Contact forces on a line: energy bounds for AAABC with masses 2 : 6 : 1

Particles on a continuous line, at zero total momentum, have H = Σpᵢ²/2mᵢ − Σgᵢⱼ δ(xᵢ − xⱼ), with ħ = 1, masses m_A = 2, m_B = 6 and m_C = 1, and couplings g_AA = 0, g_AB = 4, g_AC = 1 and g_BC = 1. Like particles are bosons. Bound the bottom E of the spectrum of AAABC, and test its stability.

Bounds given as decimals are rounded outwards (lower ones down, upper ones up), and decimal values of ε down. Percentages come from the printed numbers.

Pairs. If the kinetic energy is shared out as Σaᵢⱼpᵢⱼ², with pᵢⱼ conjugate to xᵢ − xⱼ, each attractive pair contributes at least −g²/4a. With μ the reduced mass, the naive a = 1/(8μ) drops the pairs' overall motion, and Hall and Post's a = (mᵢ + mⱼ)/(2μΣm) does not. Their optimized version also mixes spectators' momenta into each pᵢⱼ (particles are numbered alphabetically). Percentages are gaps to the best upper bound, relative to its size.
The attractive pairs AB, AC and BC get a = (1/12, 3/16, 7/48) and E ≥ 3 × (−48) + 3 × (−4/3) − 12/7 = −1048/7 (260%), or a = (8/39, 9/52, 49/156) and E ≥ 3 × (−39/2) + 3 × (−13/9) − 39/49 ≥ −63.63 (53%). With p₁₄ = (p₁ − p₄)/2 − (62/165)(p₂ + p₃) − (89/330)p₅, p₁₅ = (p₁ − p₅)/2 + (251/791)(p₂ + p₃) + (537/1582)p₄ and p₄₅ = (p₄ − p₅)/2 + (313/702)(p₁ + p₂ + p₃), the shares can be a = (0.3183, 0.1746, 0.1635), rounded down, and E ≥ −43.53 (4.8%).

Orderings. Cut space into the orderings of the particles, and split each contact's g into shares y and y′ for the two orderings that meet there. In one ordering, give the particles numbers u that step up by y from left to right. Completing the squares |∂ᵢΨ + 2mᵢuᵢΨ|², with Σmu shifted to 0, absorbs those shares and leaves the energy ε = −2[Σmu² − (Σmu)²/Σm], so E ≥ min ε. One choice is y = g/2. Another is Barta's, 2mᵢuᵢ = −∂ᵢ ln ψ for ψ = exp(−Σκᵢⱼ|xᵢ − xⱼ|) with κ = μg, and then ε is ψ's local energy. Mirror images are counted together.
Here κ = 0 (AA), 6 (AB), 2/3 (AC) and 6/7 (BC).
ordering | ε for y = g/2 | 2mu from ψ | its ε
AAABC | −366/13 | −20/3, −20/3, −20/3, 120/7, 20/7 | −1300/21
AAACB | −6 | −20/3, −20/3, −20/3, 8/7, 132/7 | −1336/21
AABAC | −782/13 | −20/3, −20/3, 36/7, 16/3, 20/7 | −748/21
AABCA | −414/13 | −20/3, −20/3, 36/7, 32/21, 20/3 | −2312/63
AACAB | −622/13 | −20/3, −20/3, −4/21, −16/3, 132/7 | −3716/63
AACBA | −318/13 | −20/3, −20/3, −4/21, 48/7, 20/3 | −2348/63
ABAAC | −54 | −20/3, −48/7, 16/3, 16/3, 20/7 | −100/3
ABACA | −902/13 | −20/3, −48/7, 16/3, 32/21, 20/3 | −2168/63
ACAAB | −502/13 | −20/3, −32/21, −16/3, −16/3, 132/7 | −3536/63
BAAAC | −366/13 | −132/7, 16/3, 16/3, 16/3, 20/7 | −1156/21
Halving is limited by ABACA, where u = (0, 2, 4, 9/2, 5) and E ≥ −2[505/4 − (69/2)²/13] = −902/13 (67%). Barta's choice is limited by AAACB, and gives E ≥ −1336/21 (53%).

Best shares. Maximizing min ε, with y + y′ ≥ g at each contact, is a convex problem, whose solution is rounded here. The last column compares its multipliers with the orderings' probabilities in the best one-term trial state, each rounded so that they add up to 1.
ordering | y | ε | probability
AAABC | 0, 0, 2.53, 0.16 | −42.16 | 0.136 / 0.112
AAACB | 0, 0, 1.8, 0.84 | −42.25 | 0.023 / 0.019
AABAC | 0, 2, 1.47, −0.17 | −41.85 | 0.218 / 0.240
AABCA | 0, 2.16, 0.32, 1.17 | −42.03 | 0.092 / 0.100
AACAB | 0, 1.21, −0.8, 2.35 | −41.85 | 0.032 / 0.025
AACBA | 0, 1.43, 0.68, 1.65 | −42.23 | 0.060 / 0.063
ABAAC | 1.49, 2, 0, 0.13 | −42.09 | 0.203 / 0.222
ABACA | 1.59, 1.84, −0.43, 0.87 | −41.99 | 0.089 / 0.093
ACAAB | 0.72, −0.21, 0, 2.41 | −42.17 | 0.046 / 0.037
BAAAC | 2.51, 0, 0, 0.28 | −42.16 | 0.101 / 0.089
So E ≥ −42.25, and with six decimals in y, E ≥ −42.05 (1.2%, 0.09 s).

Upper bounds. The state exp(−Σ c × gap between neighbours) is continuous if each rate c depends only on the two groups that the gap separates, and an ordering then has weight Π1/c, as does its mirror image.
Barta's ψ has c = 20/3 (A|AABC), 132/7 (B|AAAC), 20/7 (C|AAAB), 40/3 (AA|ABC), 284/21 (AB|AAC), 172/21 (AC|AAB) and 20 (BC|AAA), and the weighted mean of its ε gives E ≤ −41.05. Rates (7.2, 18, 3, 13, 14, 8.9, 19) give −41.35, and a sum of six such terms gives −41.54 (4.8 s).

Result. The same method bounds the fragments, whose energies are the break-up thresholds. For the whole cluster, −42.05 ≤ E ≤ −41.54. The thresholds obey E(AAAB) ≥ −37.06, E(AABC) ≥ −27.51, E(AAB) + E(AC) ≥ −24.73 and E(ABC) + E(AA) ≥ −13.56, and the rest are no lower than the last, so AAABC is stable by at least 4.4.